Raising a 2-RDM bound without knowing the answer: 9 electrons in 8 orbitals of the phenoxy radical with its C6–H11 bond stretched to 2.25 Å

The phenoxy radical (C₆H₅O, SMILES [O]c1ccccc1, with its heavy atoms numbered from the left), with its C6–H11 bond stretched from 1.08 to 2.25 Å. Bond lengths in Å: O–C2 1.24; C2–C3 1.45; C3–C4 1.37; C4–C5 1.40. We keep 9 electrons in 8 delocalized ROHF/6-31G orbitals of the doublet, named by their main parts, and freeze the other 40. Filled in the mean field: 1 = σ(O–C2), 2 = π(O–C2) + π(C3–C4–C5), 3 = π(O–C2) − π(C3–C4–C5), 4 = σ(C6–H11). Half filled: 5 = p(O). Empty: 6 = σ*(C6–H11), 7 = π*(C2–C3–C4), 8 = σ*(O–C2).

H = Σ h_pq E_pq + ½ Σ (pq|rs)(E_pq E_rs − δ_qr E_ps), where E_pq = a_p†a_q + b_p†b_q, and a and b annihilate up and down electrons. Our bounds are for this finite model, defined by these rounded integrals, with h_pq = h_qp, (pq|rs) = (qp|rs) = (rs|pq) and all others zero. Repulsion integrals under 10 were replaced by their mean field. All energies are in millihartree.
h11 = −4192, h22 = −2819, h33 = −2239, h44 = −1841, h55 = −2757, h66 = −1723, h77 = −2125, h88 = −2615, h16 = 13, h18 = −105, h23 = −220, h25 = −251, h27 = −79, h35 = −213, h37 = −131, h46 = −226, h48 = 22, h57 = 126, h68 = 23
(11|11) = 893, (11|22) = 438, (11|33) = 232, (11|44) = 129, (11|55) = 530, (11|66) = 138, (11|77) = 311, (11|88) = 761, (22|22) = 383, (22|33) = 265, (22|44) = 141, (22|55) = 348, (22|66) = 152, (22|77) = 352, (22|88) = 432, (33|33) = 341, (33|44) = 166, (33|55) = 230, (33|66) = 180, (33|77) = 322, (33|88) = 237, (44|44) = 443, (44|55) = 138, (44|66) = 453, (44|77) = 149, (44|88) = 134, (55|55) = 486, (55|66) = 148, (55|77) = 271, (55|88) = 487, (66|66) = 497, (66|77) = 162, (66|88) = 145, (77|77) = 427, (77|88) = 323, (88|88) = 711
(12|12) = 34, (15|15) = 39, (18|18) = 180, (23|23) = 56, (25|25) = 87, (27|27) = 63, (28|28) = 20, (35|35) = 42, (37|37) = 59, (46|46) = 171, (57|57) = 39, (58|58) = 22, (78|78) = 13
(11|16) = −13, (11|18) = 96, (11|23) = 104, (11|25) = 126, (11|27) = 34, (11|35) = 90, (11|37) = 42, (11|46) = 26, (11|48) = −11, (11|57) = −78, (11|68) = −12, (22|18) = −19, (22|23) = 29, (22|35) = 36, (22|37) = 44, (22|46) = 32, (33|18) = −14, (33|23) = −43, (33|25) = −23, (33|35) = −17, (33|37) = −36, (33|46) = 41, (33|57) = 21, (44|18) = −10, (44|25) = −15, (44|27) = 10, (44|35) = −25, (55|18) = 107, (55|23) = 62, (55|25) = 114, (55|27) = −12, (55|35) = 76, (55|37) = 17, (55|46) = 29, (55|57) = −63, (66|18) = −11, (66|25) = −18, (66|27) = 11, (66|35) = −28, (66|46) = 19, (77|18) = −37, (77|23) = −39, (77|25) = −44, (77|27) = −30, (77|35) = 20, (77|37) = 27, (77|46) = 37, (77|57) = 44, (88|16) = −10, (88|18) = 46, (88|23) = 93, (88|25) = 91, (88|27) = 41, (88|35) = 73, (88|37) = 47, (88|46) = 29, (88|57) = −69
(12|13) = 17, (12|15) = 29, (12|58) = 19, (12|78) = −18, (13|15) = 15, (13|58) = 10, (15|58) = 26, (15|78) = −10, (17|28) = −11, (18|25) = 78, (18|27) = −36, (18|35) = 39, (18|37) = −22, (18|57) = −28, (23|25) = 33, (23|27) = 28, (23|35) = 10, (23|37) = 20, (23|57) = −38, (25|35) = 39, (25|37) = −17, (25|57) = −44, (27|35) = −22, (27|37) = −18, (27|57) = −26, (28|78) = 10, (35|37) = 13, (35|46) = −10, (35|57) = −11

We want a good lower bound on the energy E of the lowest doublet, and will compare with a trial state only at the end. The variational 2-RDM (two-electron reduced density matrix) lower bound, or bootstrap, is a semidefinite program. Its unknowns are the one- and two-body moments (expectation values), and it minimizes ⟨H⟩ under conditions that the true state meets. The moments that it finds, the minimizer, need not be those of any state. They can be taken real, and averaged over spin rotations and the changes of orbitals' signs that leave H unchanged. For an open shell, averaging over rotations makes the program smaller but the bound weaker. We start with the sum rules ⟨N⟩ = 9, ⟨E_pq N⟩ = 9⟨E_pq⟩ and ⟨S²⟩ = ¾, and with ⟨O†O⟩ ≥ 0 for every O that removes two electrons (the P condition), adds two (Q) or moves one (G). At each step we try further conditions, going on to larger ones, up to a limit, if none gains much. We shortlist them by their results, and from that list keep the cheapest that gains at least nine tenths as much as the best.

For orbital 1, say, α1 = a1†a1, β1 = b1†b1, α1′ = 1 − α1, n1 = E11, m1 = 2 − n1, q1 = n1 − 1, S1 is its spin, and z1, s1 and d1 project on zero, single and double occupation. Numbers are computed in floating point unless they are called proved. Proved bounds are rounded outwards. Unproved energies and gains can be off by 1 in their last digit, as we round them so that they add up. Working uses the printed numbers, an expectation value given without working uses the unrounded moments, and a 0 may be a small number rounded.

Step 1. P, Q and G give −15358.966. We show a few of the moments, rounded, in units of 10⁻⁴.
moment | meaning | minimizer
n6 | electrons in σ*(C6–H11) | 2127
m4 | holes in σ(C6–H11) | 2090
n7 | electrons in π*(C2–C3–C4) | 462
m4n6 | holes in σ(C6–H11) times electrons in σ*(C6–H11) | 4172
m2n7 | holes in orbital 2 times electrons in π*(C2–C3–C4) | 575
m3n7 | holes in orbital 3 times electrons in π*(C2–C3–C4) | 390
S5·S6 | spin correlation of p(O) and σ*(C6–H11) | 282
S5·S7 | spin correlation of p(O) and π*(C2–C3–C4) | −165
S2·S5 | spin correlation of orbital 2 and p(O) | −133
E64² | a pair from σ(C6–H11) to σ*(C6–H11) | −6098
E73² | a pair from orbital 3 to π*(C2–C3–C4) | −1688
E72² | a pair from orbital 2 to π*(C2–C3–C4) | −1485

Erdahl's T2 condition is ⟨O†O + OO†⟩ ≥ 0 for any sum O of products of a creator followed by two annihilators. The three-body terms cancel. The negative eigenvalues of the whole T2 matrix, over spin orbitals, add up to −13271 in those units, with most weight on products of the orbitals 6†56 (6%), 7†57 (5%), 5†46 (4%) and 7†27 (3%).

To find the numbered tests, we scan thousands of simple inequalities at the minimizer, and pick a few that it breaks, favouring short ones with a large estimated gain.

(1) Let T = S4 + S6, the spin of σ(C6–H11) and σ*(C6–H11), and R = S − T. They must couple to spin ½, so T·S = ½(S² + T² − R²) is 0 if T² = 0, and otherwise has these ranges: T² = ¾, −¼ to ¾; T² = 2, −½ to 1. So T² − T·S ≥ 0.
⟨T·R⟩ = ⟨S1·S4 + S2·S4 + S3·S4 + S4·S5 + S4·S7 + S4·S8 + S1·S6 + S2·S6 + S3·S6 + S5·S6 + S6·S7 + S6·S8⟩ = 1 + (−1) + 0 + 0 + 0 + (−1) + (−5) + 4 + 4 + 282 + 4 + (−1) = 287
With T·S = T² + T·R, ⟨T² − T·S⟩ = ⟨−T·R⟩ = −287, which is impossible.

(2) An odd number of electrons in orbitals 2, 3, 5 and 7 leaves a net spin. With Y = m2 + m3 − q5 − n7 and T = S2 + S3 + S5 + S7, Y + 2Tz is odd, so its square is at least 1, and averaging over rotations gives 3Y² + 4T² ≥ 3.
⟨Y²⟩ = ⟨1 + m2 + m3 + n7 + 2 z2 + 2 z3 − s5 + 2 d7 + 2 m2m3 − 2 m2q5 − 2 m2n7 − 2 m3q5 − 2 m3n7 + 2 q5n7⟩ = 10000 + 427 + 227 + 462 + 2(91) + 2(92) − 9728 + 2(168) + 2(225) − 2(112) − 2(575) − 2(128) − 2(390) + 2(−26) = 78
⟨T²⟩ = ⟨¾ s2 + ¾ s3 + ¾ s5 + ¾ s7 + 2 S2·S3 + 2 S2·S5 + 2 S2·S7 + 2 S3·S5 + 2 S3·S7 + 2 S5·S7⟩ = ¾(246) + ¾(42) + ¾(9728) + ¾(127) + 2(−21) + 2(−133) + 2(23) + 2(−8) + 2(1) + 2(−165) ≈ 7001
⟨3Y² + 4T² − 3⟩ = 3(78) + 4(7001) − 30000 = −1762, which is impossible.

T2′ extends T2 by letting each of its two squares add its own single annihilators, on any of the same orbitals, to O. Braces limit O to some orbitals. Three sets in braces give the orbitals for each of O's three factors. Doublet or quartet limits O to that spin. We can ask that a few orbitals have a positive reduced density matrix, with only the electron numbers and spins that the other orbitals can complete. Its higher moments are new unknowns, shared with any other condition on those orbitals.
A condition's cost is its number of Lagrange multipliers: one for an equation or inequality, and r(r + 1)/2 for each spin block with r rows, which makes 6304 for P, Q and G. Its least eigenvalue is that of its matrix at the current minimizer, in the moments' units, with a row for each distinct product of operators. Its gain is the rise in the bound when we add it and solve again. A density matrix has a row for each allowed state. Higher moments are chosen to make the least eigenvalue as large as possible, even where kept conditions share them.
To search for good orbitals for a type of condition, we estimate the gains of many choices, solve with up to three of the most promising, and list the best. Other candidates may just take the orbitals of a numbered test. In all we solve with 11 conditions, and list 7.
condition | cost | least eigenvalue | gain
(2) alone | 1 | – | 1.183
(1) for every choice of orbitals | 28 | – | 1.292
density matrix of {2,5,7} | 105 | −7.8 | 2.895
T2′ on {5,7}†{2,7}{5,7} | 231 | −101 | 1.996
T2 on {2,3,7}†{2,5}{5,7} | 276 | −114 | 2.405
quartet T2 on {2,3,5,7} | 300 | −124 | 3.066
quartet T2 on {1,4,7,8}†{1,5,7,8}{2,5,7,8} | 820 | −101 | 2.987
We keep the density matrix of {2,5,7}, and the bound rises to −15356.071.

Step 2. From here on we mostly pick moments that have changed a lot, or that a test below depends on.
moment | meaning | last minimizer | minimizer
d8 | σ*(O–C2) doubly occupied | 60 | 61
S2·S8 | spin correlation of orbital 2 and σ*(O–C2) | 8 | 2
S5·S6 | spin correlation of p(O) and σ*(C6–H11) | 282 | 137
S5·S7 | spin correlation of p(O) and π*(C2–C3–C4) | −165 | −77
E52E73 | electrons from orbital 2 to p(O) and from orbital 3 to π*(C2–C3–C4) | 160 | 525

The negative eigenvalues of T2 add up to −8833, led by 6†56 (4%), 5†46 (3%), 4†37 (2%) and 2†37 (2%).

(3) An odd number of electrons in σ(O–C2), orbital 2 and σ*(O–C2) leaves a net spin. With Y = m1 + m2 − n8 − 1 and T = S1 + S2 + S8, Y + 2Tz is odd, so 3Y² + 4T² ≥ 3.
⟨Y²⟩ = ⟨1 − m1 − m2 + 3 n8 + 2 z1 + 2 z2 + 2 d8 + 2 m1m2 − 2 m1n8 − 2 m2n8⟩ = 10000 − 155 − 381 + 3(167) + 2(41) + 2(70) + 2(61) + 2(94) − 2(253) − 2(169) = 9653
⟨T²⟩ = ⟨¾ s1 + ¾ s2 + ¾ s8 + 2 S1·S2 + 2 S1·S8 + 2 S2·S8⟩ = ¾(72) + ¾(240) + ¾(44) + 2(−15) + 2(−40) + 2(2) = 161
⟨3Y² + 4T² − 3⟩ = 3(9653) + 4(161) − 30000 = −397, which is impossible.

(4) W = 3 S1·S8 + S5·S8 vanishes unless σ*(O–C2) has an unpaired electron. If only orbital 1 has one too, W ≥ −9/4, and if only 5 has, W ≥ −¾. If both have, W is 1 in the quartet and −1 ± ½√7 in the doublets. So, rounding down, W ≥ −(19/8) s8.
⟨(19/8) s8 + 3 S1·S8 + S5·S8⟩ = (19/8)(44) + 3(−40) + (−17) = −32.5, which is impossible.

(5) The spin of σ(O–C2) can couple to σ*(O–C2) only while that holds one electron, and S1·S8 is −¾ in a singlet and ¼ in a triplet. So S1·S8 ≥ −¾ s8.
⟨¾ s8 + S1·S8⟩ = ¾(44) + (−40) = −7, which is impossible.

We solve with 14 conditions, and list 10.
condition | cost | least eigenvalue | gain
(4) alone | 1 | – | 0.086
(5) alone | 1 | – | 0.053
density matrix of {1,8} | 15 | −1.1 | 0.064
(3) for every choice of orbitals | 56 | – | 0.379
quartet T2 on {1,5,7,8} | 300 | −24 | 1.052
density matrices of all pairs | 420 | −64 | 0.229
density matrices of {1,2,8}, {1,5,8}, {1,7,8} and {2,3,7} | 420 | −3.2 | 2.413
density matrix of {2,3,5,7} | 944 | −1.4 | 2.771
T2 on {1,5,7,8}†{8}{1,2,3,5,7} | 1030 | −26 | 1.178
T2′ on {3,5,7}†{2,7}{2,3,5,7} | 1110 | −43 | 0.802
We keep the density matrix of {2,3,5,7}, and the bound rises to −15353.300.

Step 3.
moment | meaning | last minimizer | minimizer
n8 | electrons in σ*(O–C2) | 167 | 155
m1m3 | holes in σ(O–C2) times holes in orbital 3 | 32 | 51
m2m3 | holes in orbital 2 times holes in orbital 3 | 198 | 41
S5·S6 | spin correlation of p(O) and σ*(C6–H11) | 137 | 58
E81E25 | electrons from σ(O–C2) to σ*(O–C2) and from p(O) to orbital 2 | 106 | 94

T1 is like T2, but for products of three annihilators. The negative eigenvalues of T1 add up to −1473, led by 367 (12%), 456 (9%), 168 (8%) and 158 (6%). Those of T2 add up to −5945, led by 6†56 (3%), 5†46 (2%), 6†46 (2%) and 4†37 (2%).

(6) This tests the amplitude for moving an electron from orbital 2 to p(O) with the T1 operators u = a1a2a8 and v = a1a5a8, writing (u,v) for ⟨u†v + vu†⟩.
(u,u) = ⟨α1α2α8 + α1′α2′α8′⟩ = ⟨½ n8 + ¼ m1m2 − ¼ m1n8 − ¼ m2n8 + ⅓ S1·S2 + ⅓ S1·S8 + ⅓ S2·S8⟩ = ½(155) + ¼(117) − ¼(249) − ¼(150) + ⅓(−15) + ⅓(−36) + ⅓(8) ≈ −7.3, which is already impossible
(v,v) = ⟨α1α5α8 + α1′α5′α8′⟩ = ⟨¼ m1 + ¼ n8 − ¼ m1q5 − ¼ m1n8 + ¼ q5n8 + ⅓ S1·S5 + ⅓ S1·S8 + ⅓ S5·S8⟩ = ¼(150) + ¼(155) − ¼(61) − ¼(249) + ¼(60) + ⅓(−10) + ⅓(−36) + ⅓(−16) ≈ −6.9, which is already impossible
(u,v) = ⟨−a5†a2α1′ + a5†a2α8⟩ = ⟨−⅙ E52m1 + ⅙ E52n8 − ⅙ E51E12 − ⅙ E82E58⟩ = −⅙(18) + ⅙(13) − ⅙(40) − ⅙(−37) ≈ −1.3
For O = u + v, (O,O) = −7.3 + (−6.9) + 2(−1.3) = −16.8, which is impossible.

(7) An odd number of electrons in σ(O–C2), orbital 3 and σ*(O–C2) leaves a net spin. With Y = m1 − m3 − n8 + 1 and T = S1 + S3 + S8, Y + 2Tz is odd, so 3Y² + 4T² ≥ 3.
⟨Y²⟩ = ⟨1 + 3 m1 − m3 − n8 + 2 z1 + 2 z3 + 2 d8 − 2 m1m3 − 2 m1n8 + 2 m3n8⟩ = 10000 + 3(150) − 150 − 155 + 2(45) + 2(43) + 2(57) − 2(51) − 2(249) + 2(33) = 9901
⟨T²⟩ = ⟨¾ s1 + ¾ s3 + ¾ s8 + 2 S1·S3 + 2 S1·S8 + 2 S3·S8⟩ = ¾(60) + ¾(64) + ¾(41) + 2(−7) + 2(−36) + 2(3) ≈ 44
⟨3Y² + 4T² − 3⟩ = 3(9901) + 4(44) − 30000 = −121, which is impossible.

We solve with 13 conditions, and list 9.
condition | cost | least eigenvalue | gain
density matrix of {1,3,8} | 105 | −0.40 | 0.139
T1 on {1,2,5,8} | 220 | −13 | 0.754
T2′ on {3,7,8}†{8}{1,2,8} | 346 | −19 | 0.922
T2 on {1,8}†{1,8}{2,5,7} | 378 | −34 | 1.375
density matrices of {1,2,8}, {1,3,8}, {1,5,8} and {1,7,8} | 420 | −1.5 | 1.530
density matrices of {1,2,8}, {1,5,8}, {1,7,8} and {2,3,7} | 420 | −1.5 | 1.392
density matrix of {1,2,5,8} | 944 | −0.49 | 1.765
quartet T2 on {1,2,3,7,8}†{1,5,7,8}{2,5,7,8} | 1275 | −24 | 1.396
quartet T2 on {1,2,5,7,8} | 1275 | −28 | 1.520
We keep the density matrix of {1,2,5,8}, and the bound rises to −15351.535.

Step 4.
moment | meaning | last minimizer | minimizer
n6 | electrons in σ*(C6–H11) | 2099 | 2096
m3n6 | holes in orbital 3 times electrons in σ*(C6–H11) | 188 | 233
S4·S5 | spin correlation of σ(C6–H11) and p(O) | −10 | 13
S5·S6 | spin correlation of p(O) and σ*(C6–H11) | 58 | 11
E81E53 | electrons from σ(O–C2) to σ*(O–C2) and from orbital 3 to p(O) | −419 | −467

The negative eigenvalues of T1 add up to −1419, led by 367 (19%), 455 (8%), 168 (6%) and 346 (5%). Those of T2 add up to −5978, led by 4†37 (4%), 4†36 (3%), 6†46 (2%) and 6†55 (2%).

(8) This tests the spins and occupations of orbital 3, σ(C6–H11) and σ*(C6–H11) with the T1 operators u = a3a4b6 and v = a3b4a6.
(u,u) = ⟨α3α4β6 + α3′α4′β6′⟩ = ⟨½ n6 + ¼ m3m4 − ¼ m3n6 − ¼ m4n6 + ⅓ S3·S4 − ⅓ S3·S6 − ⅓ S4·S6⟩ = ½(2096) + ¼(204) − ¼(233) − ¼(4175) + ⅓(−4) − ⅓(7) − ⅓(−6) ≈ −4.7, which is already impossible
(v,v) = ⟨α3β4α6 + α3′β4′α6′⟩ = ⟨½ n6 + ¼ m3m4 − ¼ m3n6 − ¼ m4n6 − ⅓ S3·S4 + ⅓ S3·S6 − ⅓ S4·S6⟩ = ½(2096) + ¼(204) − ¼(233) − ¼(4175) − ⅓(−4) + ⅓(7) − ⅓(−6) ≈ 2.7
(u,v) = ⟨−a4†b6†b4a6⟩ = ⟨⅔ S4·S6⟩ = ⅔(−6) = −4
For O = u + v, (O,O) = −4.7 + 2.7 + 2(−4) = −10, which is impossible.

We solve with 17 conditions, and list 11.
condition | cost | least eigenvalue | gain
(8) with any coefficients | 3 | −6.6 | 0.050
density matrix of {3,4,6} | 105 | −4.2 | 0.080
T2′ on {2,3,5,7}†{1,8}{1,8} | 416 | −16 | 0.480
density matrices of {1,3,8}, {3,4,6}, {4,5,6} and {5,7,8} | 420 | −4.2 | 0.202
density matrices of all pairs | 420 | −5.3 | 0.006
density matrices of {1,2,8}, {1,3,8}, {1,5,8} and {1,7,8} | 420 | −0.59 | 0.141
T2 on {2,3,5,7,8}†{1,8}{1,2,8} | 940 | −16 | 0.617
density matrix of {1,2,3,8} | 944 | −0.22 | 0.452
quartet T2 on {1,2,3,4,5,8}†{1,5,7,8}{3,5,7,8} | 1830 | −31 | 0.352
T1 on {1,2,3,5,7,8} | 2695 | −27 | 1.011
quartet T2 on {1,2,3,8}†{1,4,5,6,7,8}{3,4,5,6,7,8} | 3570 | −16 | 0.327
The last addition has cut the gain of the density matrices of {1,2,8}, {1,3,8}, {1,5,8} and {1,7,8} from 1.530 to 0.141. We keep T1 on {1,2,3,5,7,8}, and the bound rises to −15350.524.

Step 5.
moment | meaning | last minimizer | minimizer
m1n7 | holes in σ(O–C2) times electrons in π*(C2–C3–C4) | 113 | 47
n7n8 | electrons in π*(C2–C3–C4) times electrons in σ*(O–C2) | 97 | 43
S1·S3 | spin correlation of σ(O–C2) and orbital 3 | −20 | 1
E81 | an electron from σ(O–C2) to σ*(O–C2) | −123 | −121
E21E85 | electrons from σ(O–C2) to orbital 2 and from p(O) to σ*(O–C2) | −26 | −19

The negative eigenvalues of T1 add up to −945, led by 367 (25%), 455 (9%), 456 (9%) and 366 (6%). Those of T2 add up to −3932, led by 4†37 (6%), 4†36 (6%), 6†46 (3%) and 6†56 (3%).

We solve with 15 conditions, and list 11.
condition | cost | least eigenvalue | gain
density matrices of all pairs | 420 | −2.2 | 0.001
T2 on {2,3,5,7,8}†{1,8}{1,2,8} | 940 | −7.6 | 0.097
density matrix of {3,4,5,6} | 944 | −1.6 | 0.208
T2 on {2,3,4,6}†{4,6}{3,4,5,6} | 1386 | −79 | 0.232
T2 on {1,2,3,4,6,8}†{4,6}{1,3,4,5,6} | 5559 | −81 | 0.251
quartet T2 on {1,2,3,4,5,6,8}†{1,3,4,6,8}{2,3,4,6,8} | 5565 | −32 | 0.033
T2′ on {3,4,5,6,7} | 10455 | −168 | 0.169
T2′ on {1,3,4,5,6}†{1,3,4,6}{4,5,6,7} | 13773 | −153 | 0.178
all of T1 | 15792 | −56 | 0.177
T2′ on {1,2,3,4,5,6}†{1,3,4,6}{4,5,6,7} | 19734 | −171 | 0.333
T2′ on {1,2,3,5,7,8} | 30201 | −18 | 0.958
We keep T2′ on {1,2,3,5,7,8}, and the bound rises to −15349.566.

Step 6.
moment | meaning | last minimizer | minimizer
m3 | holes in orbital 3 | 148 | 135
m4n7 | holes in σ(C6–H11) times electrons in π*(C2–C3–C4) | 104 | 37
n6n7 | electrons in σ*(C6–H11) times electrons in π*(C2–C3–C4) | 108 | 37
E51E83 | electrons from σ(O–C2) to p(O) and from orbital 3 to σ*(O–C2) | 257 | 218
E81E25 | electrons from σ(O–C2) to σ*(O–C2) and from p(O) to orbital 2 | 83 | 76

The negative eigenvalues of T1 add up to −824, led by 367 (39%), 455 (13%), 366 (7%) and 456 (7%). Those of T2 add up to −2829, led by 4†37 (11%), 4†36 (9%), 6†46 (5%) and 6†55 (4%).

(9) This tests the spins and occupations of orbital 3, σ*(C6–H11) and π*(C2–C3–C4) with the T1 operators u = a3a6b7 and v = b3a6a7.
(u,u) = ⟨α3α6β7 + α3′α6′β7′⟩ = ⟨½ m3 − ¼ m3n6 − ¼ m3n7 + ¼ n6n7 + ⅓ S3·S6 − ⅓ S3·S7 − ⅓ S6·S7⟩ = ½(135) − ¼(217) − ¼(201) + ¼(37) + ⅓(0) − ⅓(−1) − ⅓(0) ≈ −27.4, which is already impossible
(v,v) = ⟨β3α6α7 + β3′α6′α7′⟩ = ⟨½ m3 − ¼ m3n6 − ¼ m3n7 + ¼ n6n7 − ⅓ S3·S6 − ⅓ S3·S7 + ⅓ S6·S7⟩ = ½(135) − ¼(217) − ¼(201) + ¼(37) − ⅓(0) − ⅓(−1) + ⅓(0) ≈ −27.4, which is already impossible
(u,v) = ⟨−a3†b7†b3a7⟩ = ⟨⅔ S3·S7⟩ = ⅔(−1) ≈ −0.7
For O = u + v, (O,O) = −27.4 + (−27.4) + 2(−0.7) ≈ −56, which is impossible.

We solve with 6 conditions, and list 5.
condition | cost | least eigenvalue | gain
T1 on {3}{6}{7} | 4 | −28 | 0.010
density matrix of {3,6,7} | 105 | −1.8 | 0.015
density matrix of {3,4,5,6} | 944 | −2.0 | 0.142
T2 on {1,2,3,4,5,6,7}†{4,6}{1,2,3,4,6,7} | 11886 | −94 | 0.225
T2′ on {1,3,4,6,8}†{4,6,8}{1,2,3,4,6} | 11983 | −83 | 0.093
We keep T2 on {1,2,3,4,5,6,7}†{4,6}{1,2,3,4,6,7}, and the bound rises to −15349.341.

We stop here, as the conditions' gains have become small next to their total so far.

How much is still missing? The bound has risen by 9.625, while the sum of T2's negative eigenvalues, in units of 10⁻⁴, has gone from −13271 to −744. But that sum can't see what T2 itself misses, so a small one doesn't mean a small gap. To know, we need an upper bound.
A configuration lists the number of electrons in each orbital. The upper bound comes from a trial state, here the lowest doublet eigenvector, at −15348.922. Its main configurations, with their weights rounded down, are 22221000 85.6%, 22201200 9.9%, 21221010 1.1%, 21222000 0.42%, 22220010 0.37%, 20221020 0.32%. So the gap was 10.044 and is now 0.419, with 96% of it closed.

These six additions cost 46775. Leaving out each addition in turn would lose 0.000, 0.057, 0.004, 0.000, 0.929 and 0.225. So T1 on {1,2,3,5,7,8}, for one, could now be dropped. For comparison, P, Q and G would leave 3.640 with all of T1 at a cost of 15792, or 0.268 with all of T2′ at a cost of 164856.

For the member of the multiplet with Sz = S, which S₊ annihilates, instead of the average over rotations, P, Q and G alone would cost 18200 and leave an energy gap of 4.266.

For the conditions that we kept, the Lagrange multipliers write H as a constant plus terms with nonnegative expectation values (a sum-of-squares certificate, too long to print). Rounding them and the trial state, checking in exact arithmetic and rounding the result outwards proves −15349.341 ≤ E ≤ −15348.921.
Evaluating the certificate in the trial state shows where the remaining gap is, rounded so as to add up: 0.007 in P, 0.014 in Q, 0.177 in G, 0.003 in the density matrix of {2,5,7}, 0.032 in the density matrix of {2,3,5,7}, 0.005 in the density matrix of {1,2,5,8}, 0.001 in T1 on {1,2,3,5,7,8}, 0.098 in T2′ on {1,2,3,5,7,8} and 0.082 in T2 on {1,2,3,4,5,6,7}†{4,6}{1,2,3,4,6,7}.